Temple's bound with a proved gap for a 14-site piece of the square lattice in the Hubbard model

The sites, with one orbital each, lie on a square grid:

 1   2
 3   4   5
     6   7   8
     9  10  11  12
            13  14

The 18 nearest-neighbour bonds are 1–2, 3–4–5, 6–7–8, 9–10–11–12, 13–14, 1–3, 2–4, 4–6, 5–7, 6–9, 7–10, 8–11, 11–13 and 12–14. The Hamiltonian is H = −t Σ hᵢⱼ + U Σ nᵢ↑nᵢ↓, where hᵢⱼ = Σσ (c†ᵢσ cⱼσ + h.c.) hops along a bond. Here t = 1 and U = 6, so energies are in units of t.

With five electrons and total spin 1/2, this finite lattice model has 19,110 multiplets, with energies E₀ ≤ E₁ ≤ …. We bound E₀ from both sides, using only products of the Hamiltonian with vectors.

Bounds are rounded outwards: lower ones (including Temple's ρ) down, and upper ones (the mean energies) up. Differences and percentages come from the printed numbers.

Temple's inequality says that a state with mean energy m and variance σ² gives E₀ ≥ m − σ²/(ρ − m), provided that m < ρ ≤ E₁. It follows from ⟨(H − E₀)(H − ρ)⟩ ≥ 0. A Ritz value for E₁ is an upper bound, so it can't serve as ρ. But the repulsion is positive, so no level Eⱼ falls as U grows, and at U = 0 all are known. The one-electron levels are ±2.8483, ±2.2882, ±1.7575, ±0.8934, ±0.8740 and 0 (four times). Listing their occupations from the lowest up, the free doublets begin:

level | occupations | energy
E₀ | 221 | −12.0305
E₁ | 212 | −11.4998
E₂ | 2201 | −11.1664
E₃ | 22001 | −11.1470
E₄ | 122 | −10.9397
E₅–E₆ | 2111 | −10.6357
E₇–E₈ | 21101 | −10.6163
E₉–E₁₂ | 220001, 2200001, 22000001, … | −10.2730
E₁₃ | 2021 | −10.1050

The free E₁ gives ρ = −11.500, but at U = 6 the best trial state has m = −10.579336, which is above it. So start from E₁₃ ≥ −10.106 and raise U in steps, with the start and the steps planned from the numerical low spectrum up to the final U. Eⱼ ≥ x means that at most j levels lie below x, so finding i of them in a window under x leaves at most j − i below the window, there and at all larger U. Residuals verify each value to 10⁻⁴ (0.9 s in all, without the planning).

U | known | eigenvalues found below that | conclusion
0.3 | E₁₃ ≥ −10.106 | −10.1175, −10.1345, −10.1424, −10.1424 | E₉ ≥ −10.143
1.05 | E₉ ≥ −10.143 | −10.1539, −10.1686, −10.1892, −10.2679 | E₅ ≥ −10.268
1.9 | E₅ ≥ −10.268 | −10.2720 | E₄ ≥ −10.273
2.5 | E₄ ≥ −10.273 | −10.2806, −10.3720 | E₂ ≥ −10.373
4.3 | E₂ ≥ −10.373 | −10.38795 | E₁ ≥ −10.389

So ρ = −10.389 is valid at U = 6, whereas such a chain from E₅ or E₉ is estimated to end near −10.72 or −10.49. The trial states are Lanczos vectors grown from the free ground doublet, which has Σ⟨nᵢ↑nᵢ↓⟩ = 2×0.01692 + 4×0.02434 + 2×0.09473 + 2×0.01228 + 2×0.03431 + 0.05952 + 0.00781 = 0.48117, and so m ≈ −12.0305 + 6×0.48117. The tridiagonal matrix begins with −9.14, 0.17, 5.69, 1.67, 2.76 on its diagonal and 3.58, 4.34, 7.40, 4.84 beside it. Lehmann's bound is Temple's for the vector of the same Krylov space that makes it highest. Widths are shares of the 1.44 that m gains in all.

Lanczos steps | m ≥ E₀ | σ² | ρ − m | Temple | width | Lehmann | width
0 | −9.143 | 12.8 | −1.246 | no bound | – | no bound | –
1 | −10.362 | 1.95 | −0.027 | no bound | – | no bound | –
2 | −10.49459 | 0.486 | 0.10559 | −15.1 | 320% | −14.3 | 264%
3 | −10.551 | 0.153 | 0.162 | −11.50 | 66% | −11.25 | 49%
4 | −10.565 | 0.0616 | 0.176 | −10.92 | 25% | −10.80 | 16%
6 | −10.576 | 0.0160 | 0.187 | −10.662 | 6.0% | −10.622 | 3.2%
8 | −10.578 | 0.00435 | 0.189 | −10.602 | 1.7% | −10.590 | 0.83%
10 | −10.5791 | 0.000820 | 0.1901 | −10.5835 | 0.31% | −10.5814 | 0.16%
12 | −10.57929 | 0.000193 | 0.19029 | −10.5804 | 0.077% | −10.57981 | 0.036%
15 | −10.579328 | 0.000034 | 0.190328 | −10.57951 | 0.013% | −10.579405 | 0.0053%
20 | −10.579336 | 0.00000087 | 0.190336 | −10.579341 | 0.00035% | −10.579339 | 0.00021%

Taking E₀ ≈ −10.579336, after four steps the upper bound is off by 0.014 and Temple's by 0.34. The inequality allows the admixed states to sit at ρ, 0.190 above E₀, while their typical excitation energy σ²/(m − E₀) is 0.0616/0.014 ≈ 4.4. The numerical E₁ ≈ −10.194 in place of ρ would narrow Temple's last bracket by a factor of 2.02. Temple's last bound is −10.579341, and Lehmann's best gives −10.579339 ≤ E₀ ≤ −10.579336. This doublet is nondegenerate, with the next at least 0.190336 higher.